Proving Temple's hypothesis for ¹A₁, ³B₂ and ¹B₂ in He₃⁴⁺ beside a charge −1 (60° rhombus, R = 1.25 bohr)

Two electrons move in the continuum around fixed point charges: He(1), He(2), He(3) and X go round a rhombus of side R, whose angle at He(1) is 60°, where R = 1.25. In atomic units Ĥ = h₁ + h₂ + 1/r₁₂, with h = −∇²/2 − 2/r_He(1) − 2/r_He(2) − 2/r_He(3) + 1/r_X. Energies omit the Coulomb energy among the centres, −3·2/1.25 + 2·4/1.25 + 4/2.165 ≈ 3.448. The point group is C2v, with He(1) at (0, 1.08, −0.09), He(2) at (0, 0, 0.54), He(3) at (0, −1.08, −0.09) and X at (0, 0, −0.71). In each of the sectors ¹A₁ (totally symmetric), ³B₂ (transforming like y) and ¹B₂, the levels are E₀ ≤ E₁ ≤ …, with each multiplet counted once. How much repulsion must a bound on E₁ keep for Temple's inequality to bound E₀?

Bounds are rounded outwards (lower ones and ρ down, upper ones up). Gaps and widths come from the printed numbers, and the gaps are rounded up.

For a normalized ψ of K symmetrized correlated Gaussians, λ = ⟨Ĥ⟩ is an upper bound and r = (Ĥ − λ)ψ is the residual. If λ < ρ ≤ E₁, then (Ĥ − E₀)(Ĥ − ρ) ≥ 0, which gives Temple's E₀ ≥ λ − ‖r‖²/(ρ − λ). Even with half its kinetic energy, h is certified to stay above −7.1. So with T the electrons' kinetic energy and any s > 0, Ĥ + c ≥ (T + s)/2 for c = 14.2 + s/2. Dividing the product by Ĥ + c discounts the residual's short wavelengths, and gives the weighted bound E₀ ≥ λ − μ(ρ + c)/(ρ − λ) for a certified μ ≥ 2⟨r|(T + s)⁻¹|r⟩. Both norms are rounded up far enough to cover the rounding of λ.

The states of h below −0.58 are counted by the eigenvalues above 1 of its Birman–Schwinger kernel. Expanding that in 2024 Sturmians, with a bound on the rest, shows that eigenvalue number 31 is at most 0.981, so there are only 30: 13×a₁ + 7×b₂ + 7×b₁ + 3×a₂. Gaussian orbitals |i⟩ approximate those, and 3×b₂ + 4×a₁ + a₂ + 2×b₁ more, marked °, allow for correlation. Bounds on their residuals prove h ≥ Σ eᵢ|i⟩⟨i| − 0.58(1 − P), where P projects on all 40. These are the main ones used below, with their radius about the centre of |charge|, their mean inverse distance from each kind of centre (which shows where they sit) and their e:

orbital | √⟨r²⟩ | ⟨1/r_He(1)⟩ | ⟨1/r_He(2)⟩ | ⟨1/r_X⟩ | e
1a₁ | 0.972 | 0.97 | 1.80 | 0.82 | −4.584
1b₂ | 1.31 | 1.32 | 0.83 | 0.75 | −3.587
2a₁ | 1.36 | 1.11 | 1.26 | 0.72 | −2.893
3a₁ | 2.1 | 0.55 | 0.77 | 0.55 | −1.885
4a₁ | 2.2 | 0.56 | 0.52 | 0.60 | −1.530
2b₂ | 2.3 | 0.59 | 0.59 | 0.48 | −1.517
3b₂ | 2.8 | 0.50 | 0.46 | 0.43 | −1.357
5a₁ | 3.0 | 0.43 | 0.48 | 0.43 | −1.191
7b₂ | 5.1 | 0.28 | 0.27 | 0.26 | −0.751
8b₂° | 2.1 | 1.07 | 1.01 | 0.65 | −0.387
17a₁° | 2.7 | 0.69 | 1.93 | 0.60 | 0.026

Without repulsion a configuration has its bare energy, the sum of its e. A state with an electron outside P is only known to lie above −4.584 − 0.58 = −5.164, a ceiling on every bound from these orbitals. Bazley's projection restores part of the repulsion: by Cauchy–Schwarz, 1/r₁₂ is at least the operator that is (Q r₁₂ Q)⁻¹ on a set Q of configurations and 0 elsewhere, so that replacement lowers every level. A bound is set either by an eigenvalue of the matrix inside Q or by something left outside. Q starts from the lowest two configurations. Each later step adds the lowest one outside if that holds the bound down, and otherwise the one that gains most at that step. The first few give a certificate: with their bare energies D on a diagonal and a rounded matrix M ≥ Q r₁₂ Q, completing squares in D + M⁻¹ − x leaves as many negative ones as there are eigenvalues below x. That is done with the exact M⁻¹ and shown rounded, without terms under 0.0005, and rounding M and x can leave it a little below the table's row for the same configurations. The conclusions use each table's last row, and not these short certificates. Each table also shows how far below λ the two bounds on E₀ fall with that ρ, rounded up.

¹A₁ has 17·18/2 (a₁⊗a₁) + 10·11/2 (b₂⊗b₂) + 9·10/2 (b₁⊗b₁) + 4·5/2 (a₂⊗a₂) = 263 configurations. With K = 256 (110 s), λ = −8.1338118, ‖r‖² = 0.145, s = 2, c = 15.2 and μ = 1.05×10⁻⁵.

added to Q | its bare energy | ρ set by | ρ | ρ − λ | Temple gap | weighted gap
nothing |  | 1a₁ 2a₁ | −7.477 | 0.6568118 | 0.221 | 0.0001235
(1a₁)² | −4.584 − 4.584 = −9.168 | 1a₁ 2a₁ | −7.477 | 0.6568118 | 0.221 | 0.0001235
1a₁ 2a₁ | −4.584 − 2.893 = −7.477 | (1b₂)² | −7.174 | 0.9598118 | 0.152 | 0.0000879
(1b₂)² | −3.587 − 3.587 = −7.174 | Q's matrix | −6.761 | 1.3728118 | 0.106 | 0.0000646
(2a₁)² | −2.893 − 2.893 = −5.786 | Q's matrix | −6.743 | 1.3908118 | 0.105 | 0.0000639
1a₁ 5a₁ | −4.584 − 1.191 = −5.775 | Q's matrix | −6.735 | 1.3988118 | 0.104 | 0.0000636
1a₁ 17a₁° | −4.584 + 0.026 = −4.558 | Q's matrix | −6.728 | 1.4058118 | 0.104 | 0.0000633
all 263 |  | Q's matrix | −6.663 | 1.4708118 | 0.0986 | 0.0000610

Dropping the repulsion already gives ρ > λ. For the first three, with x = −6.762:

rows of M | rows of M⁻¹, to four decimals | diagonal of D + M⁻¹ − x
1.163  −0.284  0.275 | 0.9242  0.1549  −0.1123 | −1.4818
−0.284  1.367  −0.452 | 0.1549  0.8308  0.2030 | 0.1158
0.275  −0.452  1.640 | −0.1123  0.2030  0.6845 | 0.2725

The quadratic form is about −1.482(v₁ − 0.105v₂ + 0.076v₃)² + 0.281(v₃ + 0.681v₂)² + 0.0018v₂². Outside Q nothing is below 1a₁ 3a₁ at −6.469, so E₁ ≥ −6.762, against the table's −6.761.

³B₂ has 17·10 (a₁⊗b₂) + 9·4 (b₁⊗a₂) = 206 configurations. With K = 256 (110 s), λ = −7.5422261, ‖r‖² = 0.105, s = 5, c = 16.7 and μ = 6.40×10⁻⁶.

added to Q | its bare energy | ρ set by | ρ | ρ − λ | Temple gap | weighted gap
nothing |  | 1b₂ 2a₁ | −6.480 | 1.0622261 | 0.0989 | 0.0000616
1a₁ 1b₂ | −4.584 − 3.587 = −8.171 | 1b₂ 2a₁ | −6.480 | 1.0622261 | 0.0989 | 0.0000616
1b₂ 2a₁ | −3.587 − 2.893 = −6.480 | 1a₁ 2b₂ | −6.101 | 1.4412261 | 0.0729 | 0.0000471
1a₁ 2b₂ | −4.584 − 1.517 = −6.101 | Q's matrix | −5.976 | 1.5662261 | 0.0671 | 0.0000439
2a₁ 3b₂ | −2.893 − 1.357 = −4.250 | Q's matrix | −5.966 | 1.5762261 | 0.0667 | 0.0000436
2a₁ 8b₂° | −2.893 − 0.387 = −3.280 | Q's matrix | −5.960 | 1.5822261 | 0.0664 | 0.0000435
2a₁ 7b₂ | −2.893 − 0.751 = −3.644 | Q's matrix | −5.957 | 1.5852261 | 0.0663 | 0.0000434
all 206 |  | Q's matrix | −5.928 | 1.6142261 | 0.0651 | 0.0000428

Dropping the repulsion already gives ρ > λ. For the first three, with x = −5.977:

rows of M | rows of M⁻¹, to four decimals | diagonal of D + M⁻¹ − x
1.772  −0.371  −0.035 | 0.5864  0.1043  0.0112 | −1.6076
−0.371  2.089  −0.036 | 0.1043  0.4974  0.0099 | −0.0056
−0.035  −0.036  2.175 | 0.0112  0.0099  0.4601 | 0.3361

The quadratic form is about −1.608(v₁ − 0.065v₂ − 0.007v₃)² + 0.336(v₃ + 0.032v₂)² + 0.0008v₂². Outside Q nothing is below 1a₁ 3b₂ at −5.941, so E₁ ≥ −5.977, against the table's −5.976.

¹B₂ has 17·10 (a₁⊗b₂) + 9·4 (b₁⊗a₂) = 206 configurations. With K = 256 (100 s), λ = −7.1966946, ‖r‖² = 0.134, s = 5, c = 16.7 and μ = 1.05×10⁻⁵.

added to Q | its bare energy | ρ set by | ρ | ρ − λ | Temple gap | weighted gap
nothing |  | 1b₂ 2a₁ | −6.480 | 0.7166946 | 0.187 | 0.0001498
1a₁ 1b₂ | −4.584 − 3.587 = −8.171 | 1b₂ 2a₁ | −6.480 | 0.7166946 | 0.187 | 0.0001498
1b₂ 2a₁ | −3.587 − 2.893 = −6.480 | 1a₁ 2b₂ | −6.101 | 1.0956946 | 0.123 | 0.0001016
1a₁ 2b₂ | −4.584 − 1.517 = −6.101 | 1a₁ 3b₂ | −5.941 | 1.2556946 | 0.107 | 0.0000900
1a₁ 3b₂ | −4.584 − 1.357 = −5.941 | Q's matrix | −5.709 | 1.4876946 | 0.0901 | 0.0000776
2a₁ 2b₂ | −2.893 − 1.517 = −4.410 | Q's matrix | −5.700 | 1.4966946 | 0.0896 | 0.0000772
1b₂ 4a₁ | −3.587 − 1.530 = −5.117 | Q's matrix | −5.696 | 1.5006946 | 0.0893 | 0.0000770
all 206 |  | Q's matrix | −5.657 | 1.5396946 | 0.0871 | 0.0000754

Dropping the repulsion already gives ρ > λ. For the first three, with x = −5.709:

rows of M | rows of M⁻¹, to four decimals | diagonal of D + M⁻¹ − x
1.222  −0.268  0.015 | 0.8571  0.1775  0.0092 | −1.6049
−0.268  1.304  −0.184 | 0.1775  0.8130  0.0685 | 0.0420
0.015  −0.184  2.146 | 0.0092  0.0685  0.4718 | 0.0798

The quadratic form is about −1.605(v₁ − 0.111v₂ − 0.006v₃)² + 0.0798(v₃ + 0.870v₂)² + 0.0012v₂². Outside Q nothing is below 1a₁ 3b₂ at −5.941, so E₁ ≥ −5.941.

Below, E₀ is enclosed by λ and the smallest gap. Separate Ritz calculations bound E₁ from above. The width of E₀'s enclosure is given relative to the ionization energy (the ion's ground energy, from a separate trial function, less this level's upper bound: −4.581 + 8.133 = 3.552 for ¹A₁, −4.581 + 7.542 = 2.961 for ³B₂, −4.581 + 7.196 = 2.615 for ¹B₂).

sector | leading configurations of E₀ → E₁ (uncertified) | E₀ | width | E₁ | E₁ − E₀
¹A₁ | (1a₁)² (94%) → 1a₁ 2a₁ (56%) | [−8.1338728, −8.1338118] | 0.0017% | [−6.663, −6.610] | [1.470, 1.524]
³B₂ | 1a₁ 1b₂ (99%) → 1b₂ 2a₁ (98%) | [−7.5422689, −7.5422261] | 0.0014% | [−5.928, −5.911] | [1.614, 1.632]
¹B₂ | 1a₁ 1b₂ (96%) → 1a₁ 2b₂ (68%) | [−7.1967700, −7.1966946] | 0.0029% | [−5.657, −5.633] | [1.539, 1.564]

The second Ritz value of ψ's Gaussians, −5.907 in ³B₂ and −5.538 in ¹B₂, is above E₁ and would be a false ρ. The lowest triplet is ³B₂, as the same methods give ³A₁ ≥ −6.806, ³B₁ ≥ −6.098 and ³A₂ ≥ −5.544.